A one-dimensional cluster A₂B₂C with contact forces

The real line holds two bosons A of mass 9, two bosons B of mass 1 and one particle C of mass 1. H = Σpᵢ²/2mᵢ + Σgᵢⱼδ(xᵢ − xⱼ) over ten pairs (ħ = 1), where g(AA) = −1, g(AB) = −3, g(AC) = 1, g(BB) = 2 and g(BC) = −2. Is A₂B₂C stable, and where is the bottom E of its spectrum?

Decimal bounds, including those on the margin of stability, are rounded outwards (lower ones down, upper ones up). Percentages come from the printed bounds.

A pair of reduced mass μ has the cusp exp(−κ|x|), with κ = −μg: κ(AA) = 1 × 9/2 = 9/2, κ(AB) = 3 × 9/10 = 27/10, κ(AC) = −1 × 9/10 = −9/10, κ(BB) = −2 × 1/2 = −1 and κ(BC) = 2 × 1/2 = 1. So A₂ is bound at −½ × 9/2 × 1 = −9/4, AB is bound at −½ × 27/10 × 3 = −81/20 and BC is bound at −½ × 1 × 2 = −1.

Hall–Post: the internal kinetic energy is the sum of the pairs' relative ones with weights (mᵢ + mⱼ)/21, and each weight divides that pair's energy. Dropping the AC and BB repulsion leaves E ≥ −(9/4)/(6/7) − 4 × (81/20)/(10/21) − 2 × 1/(2/21) = −11529/200 = −57.6450.

Barta: E is at least the least Hψ/ψ of any positive ψ. The product ψ of the ten cusps cancels every δ, and decays in each gap at the rate a = Σκ of the pairs spanning it. With vᵢ = −∂ᵢ ln ψ/mᵢ, the 16 orderings up to reflection have
ordering | a | v | Hψ/ψ = −Σ½mv² | probability, rounded to sum to 1
AABBC | 9, 9, 18/5, 1/5 | −1, 0, 27/5, 17/5, 1/5 | −622/25 | 0.1950
AABCB | 9, 9, 18/5, 27/5 | −1, 0, 27/5, −9/5, 27/5 | −882/25 | 0.0072
AACBB | 9, 9, 64/5, 27/5 | −1, 0, −19/5, 37/5, 27/5 | −1342/25 | 0.0020
ABABC | 9, 9, 18/5, 1/5 | −1, 0, 3/5, 17/5, 1/5 | −298/25 | 0.1950
ABACB | 9, 9, 18/5, 27/5 | −1, 0, 3/5, −9/5, 27/5 | −558/25 | 0.0072
ABBAC | 9, 9, 11, 1/5 | −1, 0, −2, 6/5, 1/5 | −13 | 0.0638
ABBCA | 9, 9, 11, 9 | −1, 0, −2, 2, 1 | −13 | 0.0014
ABCAB | 9, 9, 9, 27/5 | −1, 0, 0, 2/5, 27/5 | −99/5 | 0.0029
ABCBA | 9, 9, 9, 9 | −1, 0, 0, 0, 1 | −9 | 0.0009
ACABB | 9, 11, 64/5, 27/5 | −1, −2, −1/5, 37/5, 27/5 | −1216/25 | 0.0017
ACBAB | 9, 11, 9, 27/5 | −1, −2, 2, 2/5, 27/5 | −119/5 | 0.0024
BAABC | 27/5, 9, 18/5, 1/5 | −27/5, −2/5, 3/5, 17/5, 1/5 | −568/25 | 0.3250
BAACB | 27/5, 9, 18/5, 27/5 | −27/5, −2/5, 3/5, −9/5, 27/5 | −828/25 | 0.0120
BABAC | 27/5, 9, 11, 1/5 | −27/5, −2/5, −2, 6/5, 1/5 | −119/5 | 0.1063
BACAB | 27/5, 9, 9, 27/5 | −27/5, −2/5, 0, 2/5, 27/5 | −153/5 | 0.0024
BBAAC | 27/5, 64/5, 11, 1/5 | −27/5, −37/5, 1/5, 6/5, 1/5 | −1216/25 | 0.0748
The least value, in AACBB, proves E ≥ −1342/25 = −53.6800. The probabilities go as 1/Πa, halved for ABCBA and BACAB with no separate mirror image, and averaging with their unrounded values gives E ≤ −22.7746.

The v need not be a gradient. Squaring ∂ᵢ + mᵢvᵢ proves E ≥ −max Σ½mv² whenever the separation speeds of two neighbours, before and after their exchange, add up to at least −2g: 2 for AA, 6 for AB, −2 for AC, −4 for BB and 4 for BC. The optimum rounds to this, with v reversed and negated in mirror images.
ordering | v | Σ½mv²
AABBC | −1.09, −0.09, 5.07, 3.07, 2.55 | 26.19905
AABCB | −1.01, −0.01, 4.78, −0.01, 4.51 | 26.1852
AACBB | −0.71, 0.29, −3.95, 4.84, 2.84 | 26.19375
ABABC | −1.61, 0.06, 0.9, 4.01, 2.38 | 26.1835
ABACB | −1.48, −0.09, 1.12, −1.14, 4.49 | 26.2355
ABBAC | −1.68, 0.71, −1.29, 1.6, 1.27 | 26.11135
ABBCA | −1.64, 0.69, −1.31, 3.04, 1.37 | 26.26615
ABCAB | −1.53, 0.08, 0.65, 0.91, 4.86 | 26.28475
ABCBA | −1.7, 0.35, 0, −0.35, 1.7 | 26.1325
ACABB | −0.68, −2.31, −0.07, 5.51, 3.51 | 26.111
ACBAB | −1.23, −2.87, 0.56, 0.98, 4.65 | 26.21635
BAABC | −4.92, −0.59, 0.41, 4.37, 2.11 | 26.2006
BAACB | −4.97, −0.36, 0.64, −1.86, 4.4 | 26.18665
BABAC | −4.64, −1.03, −0.56, 1.48, 1.12 | 26.17965
BACAB | −4.89, −0.5, 0, 0.5, 4.89 | 26.1621
BBAAC | −3.56, −5.56, −0.03, 0.97, 0.6 | 26.2117
In BAABC, for instance, BA has 4.33 + 1.67 = 6 with ABABC, AA has 2 × 1 = 2, AB has 3.96 + 2.04 = 6 with BABAC and BC has −2.26 + 6.26 = 4 with BAACB. Hence E ≥ −26.28475.

For an upper bound, let the rate in a gap depend freely on the two groups that it separates: a = 11 for A–AB₂C, 4.9 for B–A₂BC, 1.4 for C–A₂B₂, 9.9 for A₂–B₂C, 10.9 for AB–ABC, 12.1 for AC–AB₂, 10.9 for B₂–A₂C and 4.9 for BC–A₂B.
ordering | probability, rounded to sum to 1 | v | Σ½mv² | contacts Σga
AABBC | 0.1290 | −11/9, 11/90, 5, 3.5, 1.4 | 26.39 | −11 − 29.7 + 9.8 − 2.8 = −33.7
AABCB | 0.0369 | −11/9, 11/90, 5, 0, 4.9 | 31.29 | −11 − 29.7 − 9.8 − 9.8 = −60.3
AACBB | 0.0166 | −11/9, 11/90, −1, 6, 4.9 | 37.29 | −11 + 9.9 − 21.8 + 9.8 = −13.1
ABABC | 0.1171 | −11/9, 0.1, 2/3, 3.5, 1.4 | 15.83 | −33 − 32.7 − 14.7 − 2.8 = −83.2
ABACB | 0.0335 | −11/9, 0.1, 2/3, 0, 4.9 | 20.73 | −33 − 32.7 + 4.9 − 9.8 = −70.6
ABBAC | 0.0474 | −11/9, 0.1, −1.2, 107/90, 1.4 | 14.79 | −33 + 21.8 − 36.3 + 1.4 = −46.1
ABBCA | 0.0060 | −11/9, 0.1, −1.2, 1.1, 11/9 | 14.77 | −33 + 21.8 − 24.2 + 11 = −24.4
ABCAB | 0.0150 | −11/9, 0.1, 0, 2/3, 4.9 | 20.73 | −33 − 21.8 + 10.9 − 14.7 = −58.6
ABCBA | 0.0033 | −11/9, 0.1, 0, −0.1, 11/9 | 13.45 | −33 − 21.8 − 21.8 − 33 = −109.6
ACABB | 0.0136 | −11/9, −1.1, 2/15, 6, 4.9 | 37.41 | 11 + 12.1 − 32.7 + 9.8 = 0.2
ACBAB | 0.0136 | −11/9, −1.1, 1.2, 2/3, 4.9 | 22.05 | 11 − 24.2 − 32.7 − 14.7 = −60.6
BAABC | 0.2630 | −4.9, −2/3, 2/3, 3.5, 1.4 | 23.11 | −14.7 − 10.9 − 14.7 − 2.8 = −43.1
BAACB | 0.0751 | −4.9, −2/3, 2/3, 0, 4.9 | 28.01 | −14.7 − 10.9 + 4.9 − 9.8 = −30.5
BABAC | 0.1065 | −4.9, −2/3, −1.2, 107/90, 1.4 | 22.07 | −14.7 − 32.7 − 36.3 + 1.4 = −82.3
BACAB | 0.0169 | −4.9, −2/3, 0, 2/3, 4.9 | 28.01 | −14.7 + 10.9 + 10.9 − 14.7 = −7.6
BBAAC | 0.1065 | −4.9, −6, −2/15, 107/90, 1.4 | 37.43 | 9.8 − 32.7 − 12.1 + 1.4 = −33.6
The unrounded entries give E ≤ −24.7263, and sums of 3, 8 and 24 such functions, with identical particles told apart and then symmetrized, give −24.8025, −25.0749 and −25.1797 (2.4 s).

Against E ≤ −25.1797, relative gaps are 129% for Hall–Post, 113% for Barta and 4.0% for the unrounded v, whose bound is −26.1938 (20 ms). Dropping the AC repulsion lowers that to −28.718. Dropping the BB repulsion lowers that to −30.443. Uncertified, the optimum's multipliers (and the trial state) give probability 0.228 (0.257) to BAABC, 0.156 (0.128) to BBAAC and 0.105 (0.118) to AABBC, the trial state's three likeliest orderings, while ⟨δ⟩ is 6.48 (6.88) for AA, 3.79 (3.70) for AB, 0.79 (0.98) for AC, 1.79 (1.86) for BB and 1.39 (1.18) for BC.

The same bound on the fragments gives thresholds of at least −24.1999 for C + A₂B₂, at least −16.0849 for BC + A₂B, at least −15.5449 for B + A₂BC, at least −9.0454 for AB + ABC, at least −8.5927 for A + AB₂C, at least −6.1753 for AC + AB₂, at least −4.0278 for A₂ + B₂C and at least −2.2501 for B₂ + A₂C. So A₂B₂C is stable, by at least 0.9798, or about 3.9% of |E|.